Bounds on ground-state correlations in the Hubbard model on the zigzag ladder at n = 1

Spin-½ electrons move on an infinite one-dimensional lattice. The bonds are of two types:
  α (first neighbours): j–(j+1), with t = 1
  β (second neighbours): j–(j+2), with t = 0.3
Each site has four bonds.

  H = −Σ_bonds t T_ij + Σ_sites U d_i,

with T_ij = Σ_σ (c†_iσ c_jσ + h.c.), n_i = n_i↑ + n_i↓ and d_i = n_i↑ n_i↓. Here U = 10. There is n = 1 electron per site, and e is the ground-state energy per site. What can be proved about ⟨d_0⟩ and ⟨S_0·S_2⟩, with S_i the spin at i, and about other local means, in any ground state averaged over the translations and point symmetries of H?

Bounds and proved ranges are rounded outwards (lower ends down, upper ends up), and a tiny safety margin can shift even round values. Percentages and ratios come from the printed numbers.

Averaging also over spin rotations changes none of the means bounded here. The state's expectation values (moments) have the given density, and obey four more kinds of constraint. Minimizing and maximizing a mean over all symmetric moments that do so is a semidefinite program, whose dual certifies the range.

Positivity: ⟨O†O⟩ ≥ 0 for every O on one bond, and for all linear combinations of the following. Operators are taken from windows: those of radius 0 and 1, counted in bonds, around the sites 0 1 2 3 hold 4 and 8 sites. The largest supplies c_i; b_i. That of radius 0 supplies S_i; {n_i, n_i²}; c_i c_i; c†_i c_j; c_i c_j; ñ_i c_j; S_i c_j; c†_i c_j c_j; S_i S_j; c†_i c_j c_k; S_i c_l. Here a pair i, j is a bond; a triple i, j, k is any three connected sites; l is two bonds from i; ñ_i = n_i − 1; b_iσ = (2n_i,−σ − 1)c_iσ. Adjoints and all spin components are included. Positivity is also imposed for all O on the sites 0 1 2, 0 1 3 and 0 2 4. These involve 362 moments and give e ≥ −0.2878.

Energy: a ground state lies below every trial state. Uncorrelated sites, filled at random so as to minimize just the on-site terms, have energy 0. A Hartree–Fock state in a doubled cell (local spins up to 0.48, hardly any net spin) gives e ≤ −0.1980. Matrix-product states of bond dimension 16 and 40 give e ≤ −0.2687 and −0.2690. So the moments' energy is held below −0.2690.

Stationarity: ⟨[H, O]⟩ = 0 for every number-conserving O. A search among O of low degree gave 14 independent equations with no new moments, raising the bound to −0.2876. Examples follow. We write P_ij = c†_i↑ c†_i↓ c_j↓ c_j↑ + h.c., X_ij = Σ_σ (c†_iσ c_jσ + h.c.) n_i,−σ, Y_ij = Σ_σ (c†_iσ c_jσ + h.c.)(n_i,−σ − n_j,−σ)², S_ij = ½ c†_i σ c_j + h.c. (σ being the Pauli matrices) and R_kij = c†_k↑ c†_k↓ (c_i↓ c_j↑ + c_j↓ c_i↑) + h.c.
O = Σ_σ n_i,−σ c†_iσ c_jσ − h.c., with i = 3, j = 2, gives after merging equivalent terms
  4⟨d_2⟩ − ⟨n_2 n_3⟩ + 4⟨S_2·S_3⟩ + 2⟨P_23⟩ + 0.3⟨X_23⟩ + 5⟨Y_23⟩ + ⟨X_13⟩ + 0.3⟨X_03⟩ − 0.15⟨n_1 T_23⟩ − 0.5⟨n_2 T_13⟩ + 0.6⟨S_1·S_23⟩ + 2⟨S_2·S_13⟩ + 0.3⟨R_123⟩ + ⟨R_213⟩ − 0.15⟨n_3 T_25⟩ + 0.6⟨S_3·S_25⟩ + 0.3⟨R_325⟩ = 0.
Without stationarity, the moments found at the lowest and highest ⟨d_0⟩ make it −0.77 and 0.71.
O = Σ_σ n_i,−σ c†_iσ c_jσ − h.c., with i = 4, j = 2, gives after merging equivalent terms
  1.2⟨d_2⟩ + ⟨X_23⟩ − 0.3⟨n_2 n_4⟩ + 1.2⟨S_2·S_4⟩ + 0.6⟨P_24⟩ + 5⟨Y_24⟩ + ⟨X_14⟩ + 0.3⟨X_04⟩ − 0.5⟨n_2 T_34⟩ + 2⟨S_2·S_34⟩ + ⟨R_234⟩ − 0.5⟨n_4 T_25⟩ + 2⟨S_4·S_25⟩ + ⟨R_425⟩ − 0.15⟨n_4 T_26⟩ + 0.6⟨S_4·S_26⟩ + 0.3⟨R_426⟩ = 0.
Without stationarity, the moments found at the lowest and highest ⟨d_0⟩ make it 0.005 and 0.02.

Stability: the state is a ground state of H − μN for some chemical potential μ, so ⟨O†[H − μN, O]⟩ ≥ 0. This is imposed for linear combinations of one-site operators from the window of radius 0. Since μ is unknown, they have to conserve N. For Hermitian O it is the sum rule ⟨[O, [H, O]]⟩ ≥ 0:
  O = d_0 gives 2⟨X_01⟩ + 0.6⟨X_02⟩ ≥ 0;
  O = n_0 gives 2⟨T_01⟩ + 0.6⟨T_02⟩ ≥ 0.

The table has the proved ranges as constraints are added, and then as some are weakened again.
constraints | ⟨d_0⟩ | ⟨S_0·S_2⟩ | seconds
single bonds and energy | 0.0014 to 0.2325 | −0.748 to 0.249 | <0.1
positivity and energy | 0.0148 to 0.0414 | 0.051 to 0.235 | 2
+ stationarity | 0.0233 to 0.0323 | 0.057 to 0.227 | 2
+ stability | 0.0233 to 0.0323 | 0.057 to 0.227 | 2
all four, with the mean-field ceiling −0.1980 | 0.0163 to 0.0444 | −0.388 to 0.234 | 2
no energy ceiling | 0.0000 to 0.5001 | −0.489 to 0.250 | 1
no energy ceiling and no stability | 0.0000 to 0.5001 | −0.489 to 0.250 | 1
For ⟨d_0⟩, stationarity narrows the range by 66%. With no ceiling it is 56 times as wide. For ⟨S_0·S_2⟩, stationarity narrows the range by 7.6%. With no ceiling it is 4.3 times as wide.

With all constraints, the proved ranges are these, beside uncertified values.
mean | bonds apart | proved range | best trial state | mean field
⟨d_0⟩ | 0 | 0.0233 to 0.0323 | 0.0249 | 0.0194
⟨T_02⟩ | 1 | −0.020 to 0.076 | 0.014 | 0.000
⟨T_01⟩ | 1 | 0.492 to 0.590 | 0.514 | 0.392
⟨T_03⟩ | 2 | −0.152 to 0.053 | −0.028 | −0.008
⟨S_0·S_2⟩ | 1 | 0.057 to 0.227 | 0.158 | 0.231
⟨S_0·S_1⟩ | 1 | −0.466 to −0.373 | −0.413 | −0.245
⟨S_0·S_3⟩ | 2 | −0.487 to 0.067 | −0.130 | −0.231
⟨n_0 n_2⟩ | 1 | 0.990 to 1.006 | 0.999 | 1.000
⟨n_0 n_1⟩ | 1 | 0.9698 to 0.9785 | 0.9761 | 0.9808
⟨n_0 n_3⟩ | 2 | 0.969 to 1.030 | 1.000 | 1.000
⟨P_01⟩ | 1 | 0.0221 to 0.0294 | 0.0239 | 0.0192
⟨P_02⟩ | 1 | −0.008 to 0.006 | −0.001 | −0.0002
⟨P_03⟩ | 2 | −0.031 to 0.031 | 0.00006 | 0.00001

The sign of the spin correlation is antiferromagnetic for ⟨S_0·S_1⟩, and ferromagnetic for ⟨S_0·S_2⟩, and left open for ⟨S_0·S_3⟩. The ranges prove, for instance, ⟨S_0·S_2⟩ > ⟨S_0·S_1⟩, ⟨n_0 n_2⟩ > ⟨n_0 n_1⟩ and ⟨P_01⟩ > ⟨P_02⟩. They exclude the mean-field value of ⟨d_0⟩, ⟨T_01⟩, ⟨S_0·S_2⟩, ⟨S_0·S_1⟩, ⟨n_0 n_1⟩ and ⟨P_01⟩. The energy itself is known to 6.9% of the 0.2690 gained over the uncorrelated sites: −0.2876 ≤ e ≤ −0.2690.